36 bosons on Haldane's sphere at 2l = 16 with V₀ repulsion

N = 36 bosons share the 17 orbitals of one Landau level on a sphere, a finite shell with l = 8. That is the value 2l = (1/2) N − 2 of the Read–Rezayi ν = 2 state. With n_m the number of pairs of angular momentum 2l − m (m even), and Haldane's pseudopotentials V_m as coefficients,
H = n₀.
Bound the ground-state energy E.

Bounds are rounded outwards (lower ones down, upper ones up), and the certificate's constant down. Gaps come from the printed numbers, and the shares of the excess are rounded to sum to 100%.

The 9 numbers n_m ≥ 0 sum to 630. Spread evenly over the pair states they give 135.88, the mean energy of all 1.0×10¹³ states. The occupations 5 0 0 0 0 14 0 0 0 0 0 0 13 0 0 0 4 of the L_z orbitals give E ≤ 80.90. An unrestricted condensate (70 ms) gives E ≤ 85.14. Gaps to the best upper bound are given as shares of the 54.98 gained below that mean.

Minimizing ⟨H⟩ over mean n_m, under conditions that every state obeys, bounds E from below. The rank-k density multipole has the square G_k = 36 + 2 Σ R_k(m) n_m ≥ 0, where the 6j symbol in R_k(m) = 17(−1)^m{8 8 16−m; 8 8 k} makes it a polynomial in x = (16 − m)(17 − m)/144 − 1: R₁ = x, R₂ = (144 x² + x − 48)/95.
The G_k with k ≤ 2 leave the bound at the trivial 0.
With G₁, …, G₃ alone, the minimum 32.72 has n₀ ≈ 32.727, n₂ ≈ 292.49, n₈ ≈ 166.73 and n₁₀ ≈ 138.05, where R₃ ≈ 0.491, −0.461, 0.447, 0.189 and G₁ = G₂ = G₃ = 0. Dually, with rounded multipliers, every V_m ≥ 0.0893 + 0.4080 R₁ + 0.4988 R₂ + 0.4029 R₃, and Σ R_k n_m ≥ −18, so E ≥ 630·0.0893 − 18·1.3097 ≥ 32.68.
With G₁, …, G₄ alone, the minimum 55.34 has n₀ ≈ 55.34, n₂ ≈ 227.80, n₆ ≈ 112.57, n₈ ≈ 178.53 and n₁₆ ≈ 55.76, where R₄ ≈ 0.304, −0.285, 0.212, −0.277, 1.000 and G₁ = G₂ = G₃ = G₄ = 0. Dually, again with rounded multipliers, every V_m ≥ 0.1263 + 0.3715 R₁ + 0.4471 R₂ + 0.3659 R₃ + 0.1640 R₄, so E ≥ 630·0.1263 − 18·1.3485 ≥ 55.29.
With G₁, …, G₅ alone, the minimum 58.70 has n₀ ≈ 58.705, n₂ ≈ 214.25, n₆ ≈ 188.31, n₈ ≈ 61.31, n₁₂ ≈ 99.65 and n₁₄ ≈ 7.78, where R₅ ≈ 0.166, 0.086, −0.331, −0.136, 0.281, −0.436 and G₁ = G₂ = G₃ = G₄ = G₅ = 0.
Each row gives the bound, and the multipole that its minimum violates most, both from unrounded n_m.
conditions | E ≥ | gap | worst multipole | time
G_k, k ≤ 2 | 0.00 | 147% | G₃ = −547 | <1 ms
G_k, k ≤ 3 | 32.72 | 88% | G₄ = −320 | <1 ms
G_k, k ≤ 4 | 55.34 | 46% | G₅ = −141 | <1 ms
G_k, k ≤ 5 | 58.70 | 40% | all ≥ 0 | <1 ms

A rounded certificate for the full linear program subtracts
0.1773 G₁ + 0.2207 G₂ + 0.18 G₃ + 0.0939 G₄ + 0.0244 G₅
from H, leaving the constant −25.06680 and pair energies ≥ 0.13278. So E ≥ 630·0.13278 − 25.06680 ≥ 58.58. The best trial state's excess of 22.32 over that sits, by unrounded values, in G₂ (28%), G₃ (22%), G₁ (19%), G₄ (15%), n₄ (10%) and G₅ (5%), with the other 1% in smaller terms. The unrounded certificate, which isn't printed, proves the stronger 58.70.

In all, 58.70 ≤ E ≤ 80.90, with the lower bound from the unrounded certificate.

The mean n_m at each optimum, and the structure factor from all the unrounded n_m (uncertified):
m | x | spread evenly | linear program | best trial
0 | 0.89 | 135.88 | 58.71 | 80.90
2 | 0.46 | 119.41 | 214.25 | 171.84
4 | 0.08 | 102.94 | 0 | 71.32
6 | −0.24 | 86.47 | 188.31 | 102.58
8 | −0.50 | 70.00 | 61.31 | 92.88
10 | −0.71 | 53.53 | 0 | 40.94
12 | −0.86 | 37.06 | 99.65 | 35.92
14 | −0.96 | 20.59 | 7.78 | 31.26
16 | −1.00 | 4.12 | 0 | 2.35
G_k/36 for k = 1, …, 12, linear program: 0, 0, 0, 0, 0, 3.40, 10.87, 2.73, 1.05, 1.70, 0.97, 6.33.
Best trial: 0.65, 0.80, 0.74, 0.97, 1.38, 4.61, 4.80, 3.13, 3.41, 2.20, 2.62, 2.82.

Adding ⟨H⟩ ≤ 80.9 and extremizing each quantity proves that every ground state has 98.52 ≤ ⟨n₂⟩ ≤ 240.45, ⟨G₇⟩ ≤ 427.54 and G₁ ≤ 125.2. As L(L + 1) = 72 G₁, its angular momentum is L ≤ 94, out of a possible 288.